Entropy of the hard-core lattice gas on a two-dimensional net with coordination 2, 3 and 6

The infinite net has sites A, B, C and D in each cell (x,y). The bonds are A–B, A–B(−1,0), A–C, A–C(0,−1), A–D, A–D(−1,−1), C–D and their translates, where a bare letter means cell 0. Each site holds n = 0 or 1 particles. The Boltzmann weight has a factor (1 − nᵢnⱼ) for each bond. Z sums these weights on a box of N sites with free boundaries. Bound p = lim (ln Z)/N, the entropy per site.

Bounds are rounded outwards (lower ones down, upper ones up). Gaps and percentages come from the printed numbers.

Give the states 0, 1 independent probabilities (1, 0) on A and C; (1/2, 1/2) on B and D, which breaks no exclusion. No state has an entropy above p, so p ≥ 0.3465.

Order the sites by y, then x, then letter, and write the weight as a product of one factor W per site, which depends on that site and on a few earlier ones, its shield. Summing over the last site turns its W into a number R(shield), and so on backwards, so each site multiplies Z by between min R and max R. Moving a positive factor from some sites in one W to their translates in another leaves p unchanged, and can make R more even. Each site is numbered 0, and its shield 1, 2, … is the first k of its list, but always includes those before the semicolon, with which it interacts.
A: B(−1,0), C(0,−1), D(−1,−1); D(−1,0), C(1,−1), D(0,−1), C(−1,0), D(−2,0), C(2,−1), D(1,−1)
B: A; C(1,−1), D(0,−1), C(2,−1), D(1,−1), D(−1,0), C(3,−1), D(2,−1), C(−1,0), D(−2,0)
C: A; D(−1,0), C(−1,0), D(−2,0), B, C(1,−1), D(0,−1), C(−2,0), D(−3,0), C(2,−1)
D: C, A; B, C(1,−1), D(0,−1), D(−1,0), C(2,−1), D(1,−1), C(−1,0), D(−2,0)
States that break an exclusion within the shield cannot occur, and are left out.

With nothing moved, only the sites that interact with site 0 matter.
A: W = (1 − n₀n₁)(1 − n₀n₂)(1 − n₀n₃), so R(000) = 2, and otherwise R = 1.
B: W = (1 − n₀n₁), so R(0) = 2, R(1) = 1.
C: W = (1 − n₀n₁), so R(0) = 2, R(1) = 1.
D: With the exclusion already obeyed on 1–2, W = (1 − n₀n₁)(1 − n₀n₂), so R(00) = 2, R(01) = R(10) = 1.
Hence 1 × 1 × 1 × 1 ≤ e^(4p) ≤ 2 × 2 × 2 × 2, and 0.000 ≤ p ≤ 0.694.

At k = 1, move factors from 1 of A to 0 of B; 2 of A to 0 of C; 3 of A to 0 of D; 1 of B to 0 of A; 1 of C to 0 of A; 2 of D to 0 of A and 1 of D to 0 of C.
A: W = (1 − n₀n₁)(1 − n₀n₂)(1 − n₀n₃) · (19/18)^(n₁ + n₂ + n₃) · (18/35)^(2n₀) · (33/49)^n₀, so R(000) = 1 + 0.178 = 1.178, R(001) = R(010) = R(100) = 1.056, R(011) = R(101) = R(110) = 1.114, R(111) = 1.176.
B: W = (1 − n₀n₁) · (18/19)^n₀ · (35/18)^n₁, so R(0) = 1 + 18/19 = 37/19, R(1) = 35/18.
C: W = (1 − n₀n₁) · (18/19)^n₀ · (49/33)^n₁ · (18/35)^n₀, so R(0) = 1 + 324/665 = 989/665, R(1) = 49/33.
D: With the exclusion already obeyed on 1–2, W = (1 − n₀n₁)(1 − n₀n₂) · (18/19)^n₀ · (35/18)^(n₁ + n₂), so R(00) = 1 + 18/19 = 37/19, R(01) = R(10) = 35/18.
Hence, rounding outwards, 1.055 × 35/18 × 49/33 × 35/18 ≤ e^(4p) ≤ 1.179 × 37/19 × 989/665 × 37/19, and 0.444 ≤ p ≤ 0.474.

Next, arbitrary moved factors are optimized for each side separately, the lower one by a local search. The upper bound is then the Markov entropy decomposition, which replaces the entropy per site by that of a site given its shield. Gaps are relative to Δ ≈ 0.458, the midpoint of the best bounds.
k | shield states | p ≥ | p ≤ | gap/Δ | time
1 | 15 | 0.447 | 0.470 | 5.0% | 0.2 s
2 | 19 | 0.4531 | 0.4630 | 2.2% | 0.2 s
3 | 27 | 0.4571 | 0.4582 | 0.24% | 0.2 s
4 | 54 | 0.4571 | 0.4582 | 0.24% | 0.3 s
6 | 172 | 0.45751 | 0.45763 | 0.026% | 0.4 s
8 | 516 | 0.457565 | 0.457595 | 0.0066% | 0.8 s
10 | 1,656 | 0.4575736 | 0.4575783 | 0.0010% | 6 s

The Bethe approximation, 0.4606, lies 0.66% of Δ above the best upper bound. At k = 8, the upper bound is 0.694 with nothing moved, 0.4696 with one-site factors, 0.46010 with pairs, 0.457676 with triples, 0.457596 with four-site factors and 0.457595 with all.

The local distribution that attains the k = 10 upper bound has, uncertified, ⟨nᵢ⟩ = 0.282, against 0.250 in the product state. With an added weight w^(nᵢ) for each site, the bounds on p are these.
w | product state ≥ | k = 8 ≥ | k = 8 ≤
4/5 | 0.293 | 0.397660 | 0.397693
7/8 | 0.314 | 0.420994 | 0.421026
10/11 | 0.323 | 0.431241 | 0.431273
1 | 0.346 | 0.457565 | 0.457595
11/10 | 0.370 | 0.484987 | 0.485014
8/7 | 0.380 | 0.496291 | 0.496317
5/4 | 0.405 | 0.523477 | 0.523500